Local energies for Rydberg atoms with blockade on a graph of five sites and seven bonds

The bonds ⟨ij⟩ are 1–2, 1–3, 1–4, 2–3, 2–4, 3–4, 4–5. Each atom is 0 or 1 (excited, at energy δ), and bonded atoms are never both excited. Each allowed flip has amplitude −g. Enclose the lowest eigenvalue E₀ for
  (a) g = 1; δ = −4
  (b) g = 2; δ = 1
  (c) g = 1; δ = −6

Bounds are rounded outwards (lower ones down, upper ones up). Percentages come from the rounded numbers as printed.

(a) No off-diagonal element is positive, so by Perron–Frobenius some ground state is nonnegative and has every symmetry. Up to the site permutations (1 2 3) and (1 2), the amplitudes (with their weights) are ψ₁ on 00000 (1), ψ₂ on 10000 (3), ψ₃ on 00010 (1), ψ₄ on 00001 (1), ψ₅ on 10001 (3). The weight w counts the configurations that share an amplitude. H is symmetric for the squared norm Σ wψ², and ⟨H⟩ = Σ wψ(Hψ)/Σ wψ². On the amplitudes, H acts as
  (Hψ)₁ = −3ψ₂ − ψ₃ − ψ₄
  (Hψ)₂ = −ψ₁ − 4ψ₂ − ψ₅
  (Hψ)₃ = −ψ₁ − 4ψ₃
  (Hψ)₄ = −ψ₁ − 4ψ₄ − 3ψ₅
  (Hψ)₅ = −ψ₂ − ψ₄ − 8ψ₅
The row sums are −5, −6, −5, −8, −10, so E₀ ≥ −10 (Gershgorin).

For any positive ψ, the lowest level is a weighted average of the entry-by-entry ratios Hψ/ψ, as the overlap of ψ with that nonnegative ground state shows. So the least ratio is a lower bound (Barta), while ⟨H⟩ is an upper bound. ψ = (1, 1, 1, 2, 3) gives Hψ = (−6, −8, −5, −18, −27), with ratios −6, −8, −5, −9, −9. The least gives E₀ ≥ −9, and ⟨H⟩ = (−6 − 24 − 5 − 36 − 243)/(1 + 3 + 1 + 4 + 27) = −157/18 ≤ −8.7222.

ψ = (4, 5, 1, 13, 20) gives Hψ = (−29, −44, −8, −116, −178), with ratios of about −7.25, −8.8, −8, −8.92, −8.9. The least gives E₀ ≥ −116/13 ≥ −8.9231, and ⟨H⟩ = (−116 − 660 − 8 − 1508 − 10680)/(16 + 75 + 1 + 169 + 1200) = −4324/487 ≤ −8.8788.

ψ = (14, 21, 3, 57, 88) gives Hψ = (−123, −186, −26, −506, −782), with ratios of about −8.79, −8.86, −8.67, −8.88, −8.89. The least gives E₀ ≥ −391/44 ≥ −8.8864, and ⟨H⟩ = (−1722 − 11718 − 78 − 28842 − 206448)/(196 + 1323 + 9 + 3249 + 23232) ≤ −8.8831.

Hence −8.8864 ≤ E₀ ≤ −8.8831, a gap of 0.37% of the trial energy's depth below the best unsymmetrized configuration (at −8). Numerically (uncertified) E₀ ≈ −8.88317, so the lower bound has 98% of the slack.

(b) Now
  (Hψ)₁ = −6ψ₂ − 2ψ₃ − 2ψ₄
  (Hψ)₂ = −2ψ₁ + ψ₂ − 2ψ₅
  (Hψ)₃ = −2ψ₁ + ψ₃
  (Hψ)₄ = −2ψ₁ + ψ₄ − 6ψ₅
  (Hψ)₅ = −2ψ₂ − 2ψ₄ + 2ψ₅
The row sums are −10, −3, −1, −7, −2, so E₀ ≥ −10.

ψ = (6, 3, 2, 4, 2) gives Hψ = (−30, −13, −10, −20, −10), with ratios of about −5, −4.33, −5, −5, −5. The least gives E₀ ≥ −5, and ⟨H⟩ = (−180 − 117 − 20 − 80 − 60)/(36 + 27 + 4 + 16 + 12) = −457/95 ≤ −4.8105.

ψ = (74, 34, 26, 51, 25) gives Hψ = (−358, −164, −122, −247, −120), with ratios of about −4.84, −4.82, −4.69, −4.84, −4.8. The least gives E₀ ≥ −247/51 ≥ −4.8432, and ⟨H⟩ = (−26492 − 16728 − 3172 − 12597 − 9000)/(5476 + 3468 + 676 + 2601 + 1875) ≤ −4.8232.

Hence −4.8432 ≤ E₀ ≤ −4.8232, a gap of 0.41% of the trial energy's depth below the best unsymmetrized configuration (at 0). Numerically E₀ ≈ −4.8234, so the lower bound has 99% of the slack.

(c) Now
  (Hψ)₁ = −3ψ₂ − ψ₃ − ψ₄
  (Hψ)₂ = −ψ₁ − 6ψ₂ − ψ₅
  (Hψ)₃ = −ψ₁ − 6ψ₃
  (Hψ)₄ = −ψ₁ − 6ψ₄ − 3ψ₅
  (Hψ)₅ = −ψ₂ − ψ₄ − 12ψ₅
The row sums are −5, −8, −7, −10, −14, so E₀ ≥ −14.

ψ = (1, 1, 1, 2, 4) gives Hψ = (−6, −11, −7, −25, −51), with ratios −6, −11, −7, −12.5, −12.75. The least gives E₀ ≥ −51/4 = −12.75, and ⟨H⟩ = (−6 − 33 − 7 − 50 − 612)/(1 + 3 + 1 + 4 + 48) = −236/19 ≤ −12.4210.

ψ = (2, 3, 1, 8, 17) gives Hψ = (−18, −37, −8, −101, −215), with ratios of about −9, −12.33, −8, −12.625, −12.65. The least gives E₀ ≥ −215/17 ≥ −12.6471, and ⟨H⟩ = (−36 − 333 − 8 − 808 − 10965)/(4 + 27 + 1 + 64 + 867) = −1350/107 ≤ −12.6168.

ψ = (6, 12, 1, 34, 73) gives Hψ = (−71, −151, −12, −429, −922), with ratios of about −11.83, −12.58, −12, −12.62, −12.63. The least gives E₀ ≥ −922/73 ≥ −12.6302, and ⟨H⟩ = (−426 − 5436 − 12 − 14586 − 201918)/(36 + 432 + 1 + 1156 + 15987) ≤ −12.6265.

Hence −12.6302 ≤ E₀ ≤ −12.6265, a gap of 0.59% of the trial energy's depth below the best unsymmetrized configuration (at −12). Numerically E₀ ≈ −12.62664, so the lower bound has 96% of the slack.